The dipole moment μ_z of acetanilide from density matrices under an energy cap

Acetanilide, C₈H₉NO, has the SMILES CC(=O)Nc1ccccc1, whose order numbers its heavy atoms. Its heavy atoms are held planar, with these (x, y, z) in Å and their images under x → −x: C1 (0, 0.48, −3.45), C2 (0, −0.31, −2.15), O3 (0, −1.53, −2.13), N4 (0, 0.48, −1.02), C5 (0, 0.10, 0.34), C6 (0, 1.13, 1.29), C7 (0, 0.84, 2.65), C8 (0, −0.49, 3.09), C9 (0, −1.51, 2.14), C10 (0, −1.23, 0.77), H on C1 (0, −0.22, −4.28), H on C1 (0.89, 1.12, −3.52). The other hydrogens lie on the outer bisectors, with N–H = 1.01 Å and C–H = 1.09 Å. π means odd in x. Ĥ is the Coulomb Hamiltonian of 8 of its 12 valence π electrons (64 electrons in all are frozen) in 8 orbitals: π₃² π₄² π₅² π₆² of Hartree–Fock (RHF) in 6-31G, and the lowest 4 of the 5 virtual π combinations closest to the STO-3G space. Its rounded integrals define a finite-basis problem, not the continuum one. Energies are in mEh, with totals counted from E(RHF) = −437.344 Eh. The Fock levels are π₃ −501 (23% on O3), π₄ −437, π₅ −337, π₆ −306 (27% on C8), π₇ 208 (27% on C2), π₈ 233 (27% on C7), π₉ 277 (30% on C2) and π₁₀ 462. Percentages are uncertified weights of orbitals on atoms and, below, of vectors in excitations i → a of the RHF determinant (only the largest are listed).

ψ is the lowest of 1764 ¹A′ states (in Cs), and A is the dipole moment μ_z, Σqz over all charges q, about the centre of nuclear charge (in D). Operators are projected on these states. Enclose ⟨A⟩ in ψ by semidefinite programs over the 1108 elements of the one- and two-electron density matrices, given the electron number N, the spin S and an upper bound U on the energy. Bounds are rounded outwards. Widths are taken from the printed bounds; other table entries, intermediate steps and diagnostics use unrounded values.

The one-electron matrix of A has the rounded eigenvalues −14.6, −12.3, −9.9, −5.5, −3.1, 0.6, 8.9, 10.7, and the frozen electrons add 23.2. Filling the unrounded ones from either end with 4 pairs gives A₋ = −62 ≤ A ≤ A₊ = 58. Shell by shell, RHF gives 23.155 (frozen electrons) + 2×0.541 (π₃) + 2×0.827 (π₄) − 2×7.913 (π₅) − 2×5.137 (π₆) ≈ −0.21. Every state has ⟨O†O⟩ ≥ 0 for O ~ aa (D), a†a† (Q) and a†a (G), and ⟨O†O + OO†⟩ ≥ 0 for aaa (T1). For O ~ a†a that keep its spin and spatial symmetry, the eigenstate ψ also obeys 28 Brillouin equations ⟨[Ĥ, O]⟩ = 0 (B) and, being the lowest, stability, ⟨[O†, [Ĥ, O]]⟩ ≥ 0 (St). So ⟨A⟩ lies between the extremes of A over all density matrices that pass these tests and have ⟨Ĥ⟩ ≤ U; no gap is needed. With U = −75.62, from full CI, verified dual solutions give these intervals, whose widths are in units of 0.0278, the distance from RHF's −0.2086 to the uncertified true −0.1808:
conditions | largest block | seconds | energy ≥ | ⟨A⟩ | width
D and occupations ≤ 2 | 36 | 1.7 | −1795 | [−50, 54] | 3700
DQ | 36 | 1.9 | −526 | [−14, 13] | 970
DQG | 64 | 3.7 | −89 | [−2.7, 2.4] | 180
DQG + B | 64 | 3.7 | −89 | [−1.3, 1.0] | 83
DQG + T1 | 168 | 10 | −78.8 | [−1.4, 1.1] | 90
DQG + T1 + B | 168 | 9.9 | −78.8 | [−0.58, 0.28] | 31

B removes 55% of the DQG width. It cannot raise the energy bound, since the relaxed set is closed under orbital rotations. T1 takes the distance from that bound to U from 13.38 to 3.18, for which a square-root law predicts a width of 5.1×√(3.18/13.38) ≈ 2.5; it is 2.5. Keeping occupations between 0 and 2, DQG + B gives [−1.8, 2.4] without D, [−1.8, 1.8] without Q and [−13, 11] without G.

On states of this N and S, with the squares O†O sorted by O's spin, the DQG certificates read, with rounded multipliers, A + 2.7 ⪰ 0.0952(U − Ĥ) + squares, whose mean in ψ includes 44% from singlet G, 26% from triplet G and 12% from singlet D; and 2.4 − A ⪰ 0.101(U − Ĥ) + squares, whose mean in ψ includes 45% from singlet G, 28% from triplet G and 14% from singlet D. DQG's extreme one-electron density matrices (uncertified) differ most in:
element | of A | at the minimum | in ψ | at the maximum
π₆–π₇ | 3.9 | −0.161 | 0.007 | 0.203
π₅–π₈ | 3.3 | −0.105 | −0.008 | 0.090
π₄–π₇ | 0.3 | −0.081 | −0.013 | −0.002
π₃–π₉ | 0.4 | −0.005 | 0.016 | 0.042
The minimum has |⟨[Ĥ, O]⟩| = 150 for the rotation of π₆ into π₇, and a violated doublet T1 condition, led by a(π₅) a(π₅) a(π₈). The maximum has |⟨[Ĥ, O]⟩| = 160 for the rotation of π₆ into π₇, and a violated doublet T1 condition, led by a(π₅) a(π₅) a(π₁₀).

Looser caps give these intervals, beside the extremes over genuine states under the same cap:
cap U | all ¹A′ states (uncertified) | DQG | DQG + B | DQG + B + St
none | – | [−62, 58] | [−60, 54] | [−29, 29]
0 (RHF) | [−6, 6] | [−7, 8] | [−3.9, 4.3] | [−3.9, 4.3]
−70.4 (CISD) | [−1.7, 1.4] | [−3.2, 2.9] | [−1.5, 1.2] | [−1.5, 1.2]
−75.62 (full CI) | [−0.219, −0.142] | [−2.7, 2.4] | [−1.3, 1.0] | [−1.3, 1.0]

Under the RHF cap, DQG + B gives a narrower interval than perfect knowledge of which density matrices belong to states would. With no cap, B and St leave 48% of DQG's interval, and B alone 95%. Every interval contains the RHF value, −0.209, so the direction of the correlation shift is not decided. The sign of ⟨A⟩ is left open.